Two electrons in an elliptic quantum dot

Two electrons in a trap with frequencies 1 and 1.8 have the relative Hamiltonian H = p² + ¼[x² + 3.24y²] + λ/r on ℝ², in oscillator units, with λ = 14. E₁ ≤ E₂ ≤ … are its singlet levels that are even in x and even in y.

Bounds, including ρ, are rounded outwards (lower ones down, upper ones up). Gaps come from the printed numbers.

At λ = 0, the levels (i + ½) + 1.8(j + ½), with i even and j even, begin with 1.4 at (0, 0), 3.4 at (2, 0), 5 at (0, 2), 5.4 at (4, 0), 7 at (2, 2), 7.4 at (6, 0), 8.6 at (0, 4), 9 at (4, 2), 9.4 at (8, 0), 10.6 at (2, 4) and 11 at (6, 2). The tangent 14/r ≥ 21/3.05 − 7r²/3.05³ takes 0.98687 off each squared trap frequency, leaving modes 0.1146 and 1.5010. So E₁ ≥ 7.693 from 6.8852 + 0.5 × 0.1146 + 0.5 × 1.5010 and E₂ ≥ 7.922 from 6.8852 + 2.5 × 0.1146 + 0.5 × 1.5010.

Trial functions are rᵏ cos lθ exp(−0.325r²), with θ the angle from the x axis and |l| ≤ k ≤ D, where the two lowest powers of l = 0 enter only as 1 + λr to keep ⟨H²⟩ finite. H sends rᵏ to (l² − k²)rᵏ⁻² + λrᵏ⁻¹ + (1.3k + 1.3)rᵏ + (0.3875 − 0.56 cos²θ)rᵏ⁺², and between l = 0, 2 and 4, cos²θ has diagonal 1/2, 1/2, 1/2 and couplings √(1/8) and 1/4.

Levels rise with λ, and if Eₙ₊₁ ≥ ρ, a state with mean η < ρ and variance σ² proves Eₙ ≥ η − σ²/(ρ − η). So start from E₁₁ ≥ 11, and raise λ while the Ritz value of E₁₀ (D = 28) stays under that.
λ | Ritz values just below η | η − σ²/(ρ − η) | from here on
0.75 | 7.81, 9.07, 9.33, 9.77 | 10.9219 − (2.9×10⁻¹²)/(11 − 10.9219) | E₁₀ ≥ 10.921
2.75 | 8.23, 8.88, 9.94, 10.25 | 10.8378 − (4.3×10⁻¹¹)/(10.921 − 10.8378) | E₉ ≥ 10.837
4 | 7.94, 8.73, 9.53, 10.39 | 10.7836 − (1.6×10⁻¹¹)/(10.837 − 10.7836) | E₈ ≥ 10.783
5 | 7.61, 8.43, 9.11, 10.02 | 10.7396 − (1.4×10⁻¹²)/(10.783 − 10.7396) | E₇ ≥ 10.739
6.25 | 7.14, 8.16, 8.99, 9.59 | 10.6051 − (6.4×10⁻¹²)/(10.739 − 10.6051) | E₆ ≥ 10.605
8.75 | 6.66, 8.25, 9.24, 10.00 | 10.5065 − (1.5×10⁻¹²)/(10.605 − 10.5065) | E₅ ≥ 10.506
10 | 7.14, 8.75, 9.76 | 10.4728 − (7.5×10⁻¹³)/(10.506 − 10.4728) | E₄ ≥ 10.472
11.5 | 7.68, 9.31 | 10.3603 − (1.6×10⁻¹³)/(10.472 − 10.3603) | E₃ ≥ 10.36

At λ = 14, take ρ = 10.36. On the lowest two Ritz vectors, each negative eigenvalue μ of H − ρ against (H − ρ)² gives one of Lehmann's lower bounds ρ + 1/μ, from E₂ down. E₁'s gap is relative to its Coulomb shift 7.13.
D | functions | E₂ | E₁ | σ² for E₁ | gap | time
4 | 8 | [8.42, 11.21] | ≤ 8.737 | 1.0 | – | 7 ms
6 | 15 | [8.53, 10.43] | ≤ 8.554 | 0.16 | – | 10 ms
8 | 24 | [8.58, 10.22] | [8.24, 8.54] | 0.017 | 4.2% | 10 ms
12 | 48 | [10.166, 10.184] | [8.529481, 8.529523] | 7.5×10⁻⁵ | 0.00059% | 30 ms
16 | 80 | [10.183135, 10.183212] | [8.52951702, 8.52951713] | 1.9×10⁻⁷ | 1.5×10⁻⁶% | 40 ms
24 | 168 | [10.183210766, 10.183210768] | [8.529517118, 8.529517119] | 5.3×10⁻¹³ | 1.4×10⁻⁸% | 0.11 s
Neither 3.4 nor 7.922 could have served as Temple's ρ for E₁. E₁'s trial state has weights 0.4517, 0.4531, 0.0852, 0.0092, 0.0007 in l = 0, 2, 4, 6, 8, and under 0.0001 in each other l.